Weighted clusters for the spin-1/2 XY model on an eight-coordinated tetragonal net, J = (1, 0.5, −0.4), Δ = 0

Spins 1/2 sit on an infinite eight-coordinated tetragonal net. Its 3D cell has four sites (A1 to A4), and A1(0,0,1) is A1 shifted by (0,0,1) cells. Each cell's 16 bonds form three symmetry classes:
class 1, J₁ = 1: A1–A2, A1–A4, A2–A3, A3–A4 (making squares)
class 2, J₂ = 0.5: A1–A1(0,0,1), A2–A2(0,0,1), A3–A3(0,0,1), A4–A4(0,0,1) (making chains)
class 3, J₃ = −0.4: A1–A2(1,0,−1), A1–A2(0,−1,−1), A1–A4(0,1,0), A1–A4(1,0,−1), A2–A3(1,0,0), A2–A3(0,1,1), A3–A4(−1,0,0), A3–A4(0,1,0) (making sheets)
H = Σ J (SˣᵢSˣⱼ + SʸᵢSʸⱼ + Δ SᶻᵢSᶻⱼ) counts each bond once, with Δ = 0 and ħ = 1. Bound the ground-state energy per site, e.

Bounds are rounded outwards (lower ones down, upper ones up). Unless stated otherwise, gaps and percentages come from the printed numbers.

Let t₁, t₂, t₃ be the means of ⟨SˣSˣ + SʸSʸ⟩ over each class and z₁, z₂, z₃ those of ⟨SᶻSᶻ⟩ over each class. Then e = t₁ + 0.5 t₂ − 0.8 t₃. One bond splits by its total Sᶻ, with levels −0.5, 0.5, 0 in class 1; −0.25, 0.25, 0 in class 2; −0.2, 0.2, 0 in class 3. Term by term, e ≥ −0.5 − 0.25 − 2 × 0.2 = −1.1500.

Any state bounds e from above. These repeat a unit along the given cell vectors, perhaps with commuting or disjoint gates on top, so that interval arithmetic can evaluate them on the infinite lattice.
optimized unit | repeated by | e ≤
twelve unentangled spins | (1,1,0) (1,0,−2) (1,−1,−1) | −0.4530
twelve spins with 48 commuting gates exp(−iθSᶻSᶻ), one a bond, in local axes | (1,1,0) (1,0,−2) (1,−1,−1) | −0.4763
two 12-site clusters | (1,0,1) (1,0,−2) (0,2,1) | −0.4743
two 12-site clusters joined by six 4-site gates | (1,0,1) (1,0,−2) (0,2,1) | −0.4760

For Anderson's cluster bound, spread one cell's total couplings, 4 for t₁, 2 for t₂, −3.2 for t₃, 0 for z₁, 0 for z₂ and 0 for z₃, over the matching terms in a cluster, to make an operator W. Averaged over its symmetry copies, ⟨W⟩ = 4e in the ground state, so e ≥ λ/4 for its lowest eigenvalue λ. The weights can be tuned, and other terms added with weights that cancel over equivalent places, since neither changes that average. These are six of 50 clusters tried with tuned weights, each the best trade-off of bound and simplicity in its size range, except V, picked as a weaker contrast:
I, a square with two of its 22 neighbours: A1, A2, A3, A4(0,1,0), A2(0,−1,−1), A2(0,0,−1)
II, a class-2 bond with five of its 14 neighbours and one further site: A1, A1(0,0,1), A2, A4, A3(1,0,0), A2(1,0,0), A4(1,0,0), A1(0,0,−1)
III, a class-2 bond with seven of its 14 neighbours and one further site: A1, A1(0,0,1), A2, A4, A3(1,0,0), A2(1,0,0), A4(1,0,0), A1(0,0,−1), A2(1,0,−1), A4(1,0,−1)
IV, a class-2 bond with nine of its 14 neighbours and one further site: A1, A1(0,0,1), A2, A4, A3(1,0,0), A2(1,0,0), A4(1,0,0), A1(0,0,−1), A2(0,0,1), A4(0,0,1), A2(1,0,−1), A4(1,0,−1)
V, a class-1 square with eight of its 20 neighbours: A1, A2, A3, A4, A3(1,0,0), A4(0,1,0), A1(−1,0,1), A2(0,−1,−1), A1(0,0,1), A2(0,0,−1), A3(0,0,1), A4(0,0,−1)
VI, A1 with its eight neighbours and five further sites: A1, A2, A4, A3, A4(0,1,0), A2(0,−1,−1), A3(1,0,0), A2(1,0,−1), A4(1,0,−1), A3(1,0,−1), A1(0,0,−1), A1(0,0,1), A2(1,0,0), A4(1,0,0)

The table has certified lower bounds on e, with the number of free weights in brackets. The gap is from a row's best bound to the best trial state's energy, relative to that energy's magnitude, 0.4763.
cluster | sites | bonds by class | equal weights | tuned weights | added pair terms | added four-site terms | gap | seconds
I | 6 | 2+1+4 | −0.7226 | −0.7226 (2) | −0.6035 (4) | −0.6027 (5) | 27% | 0.2
II | 8 | 4+2+4 | −0.6164 | −0.5619 (6) | −0.5618 (10) | −0.5615 (17) | 18% | 0.4
III | 10 | 4+4+6 | −0.5801 | −0.5436 (10) | −0.5373 (24) | not run | 13% | 0.7
IV | 12 | 6+6+6 | −0.5639 | −0.5348 (14) | −0.5263 (40) | not run | 10% | 2
V | 12 | 4+4+8 | −0.6494 | none free | −0.5296 (4) | not run | 11% | 0.6
VI | 14 | 8+5+10 | −0.5984 | −0.5305 (20) | −0.5185 (58) | not run | 8.9% | 33
On VI, tuned weights close 56% of the gap from −0.5984 and added pair terms 9.8%.

Number the sites of III from 1 to 10. Each row's terms share its weight evenly.
for | terms | equal weight | mean in a ground state of that W | tuned weight
t₁ | 1–3, 1–4 | 2 | −0.312 | 2.06
t₁ | 5–6, 5–7 | 2 | −0.334 | 1.94
t₂ | 1–2 | 0.5 | −0.169 | 0.88
t₂ | 1–8 | 0.5 | −0.286 | 0.14
t₂ | 6–9, 7–10 | 1 | −0.217 | 0.98
t₃ | 1–9, 1–10 | −16/15 | 0.238 | −0.92
t₃ | 2–6, 2–7 | −16/15 | 0.292 | −0.65
t₃ | 3–5, 4–5 | −16/15 | 0.017 | −1.63
z₁ | 1–3, 1–4 | 0 | −0.070 | 0.54
z₁ | 5–6, 5–7 | 0 | −0.119 | −0.54
z₂ | 1–2 | 0 | −0.016 | 0.2
z₂ | 1–8 | 0 | −0.037 | 0.49
z₂ | 6–9, 7–10 | 0 | −0.047 | −0.69
z₃ | 1–9, 1–10 | 0 | −0.027 | 0.75
z₃ | 2–6, 2–7 | 0 | −0.076 | −0.39
z₃ | 3–5, 4–5 | 0 | 0.009 | −0.36
Equal weights let t₃ be 0.017 on 3–5 but 0.292 on the equivalent 2–6. Tuning gives these two terms the weights −0.82 and −0.33, and both means become 0.187 in a mixture of the tuned W's lowest states. For total Sᶻ = 0, 1, 2, 3, 4, W's lowest levels are −2.1741, −2.1754, −2.1547, −2.0796, −1.5685, and no other sector goes below the least of them. With these rounded weights, interval Cholesky factorization proves W ≥ −2.1754, so e ≥ −0.5439. The table's −0.5436 comes from a separate certificate, with the weights tuned to seven decimals.

That optimum still tells apart operators that the lattice makes equivalent. Added terms equalize the sets (a), (b) and (c) in turn, each the best of up to four tried, using three of the 14 further free weights.
set | added terms | mean just before its turn | weight
(a) | SˣSˣ + SʸSʸ on 1–6, 1–7 | −0.040 | 0.51
(a) | SˣSˣ + SʸSʸ on 8–9, 8–10 | −0.122 | −0.51
(b) | SˣSˣ + SʸSʸ on 2–3, 2–4 | 0.129 | 0.77
(b) | SˣSˣ + SʸSʸ on 5–9, 5–10 | 0.114 | −0.77
(c) | Sᶻ₂Sᶻ₃, Sᶻ₂Sᶻ₄ | −0.009 | 0.31
(c) | Sᶻ₅Sᶻ₁₀, Sᶻ₅Sᶻ₉ | −0.026 | −0.31
The 16 earlier weights are now 3.28, 0.72, 1.25, 0.93, −0.18, −1.61, −0.01, −1.58, 0.09, −0.09, 0.11, −0.1, −0.01, 0.66, 0.01, −0.67. With this rounding, W ≥ −2.1591, so e ≥ −0.5398, a gain of 0.0041. With unrounded weights, the three steps bring 47%, 33% and 20% of the gain. The table's −0.5373 comes from a separate certificate, with all 24 free weights tuned to seven decimals.

The best lower bound is the table's entry for VI with added pair terms, whose certificate isn't printed. So −0.5185 ≤ e ≤ −0.4763, which is 0.0233 to 0.0655 below the unentangled state's −0.4530.
uncertified mean | optimum of cluster VI | best trial state | difference × coefficient in e
t₁ | −0.2595 | −0.2558 | 0.0037
t₂ | −0.2315 | −0.1216 | 0.0550
t₃ | 0.1791 | 0.1998 | −0.0166
z₁ | −0.0537 | −0.0399 | 0.0000
z₂ | −0.0288 | −0.0086 | 0.0000
z₃ | −0.0165 | −0.0115 | 0.0000
The last column adds up to 0.0421, which differs from cluster VI's gap of 0.0422 owing to rounding.

Retuning cluster IV, without added terms, at other values of Δ gives these bounds, beside some of its uncertified means:
Δ | e ≥ | z₁ | z₂ | z₃
−0.6 | −0.5365 | 0.005 | −0.01 | −0.09
−0.4 | −0.5269 | −0.02 | −0.03 | −0.07
−0.2 | −0.5264 | −0.05 | −0.03 | −0.05
0.2 | −0.5508 | −0.08 | −0.05 | −0.02
0.4 | −0.5733 | −0.10 | −0.06 | 0.002
0.8 | −0.6381 | −0.12 | −0.08 | 0.04
Used as a trial state at another Δ, the original ground state has energy e + (z₁ + 0.5 z₂ − 0.8 z₃)(Δ), which can't be below that row's bound. Since e ≤ −0.4763, Δ = 0.8 gives z₁ + 0.5 z₂ − 0.8 z₃ ≥ (−0.6381 + 0.4763)/0.8 ≥ −0.203 and Δ = −0.6 gives z₁ + 0.5 z₂ − 0.8 z₃ ≤ (−0.5365 + 0.4763)/(−0.6) ≤ 0.101.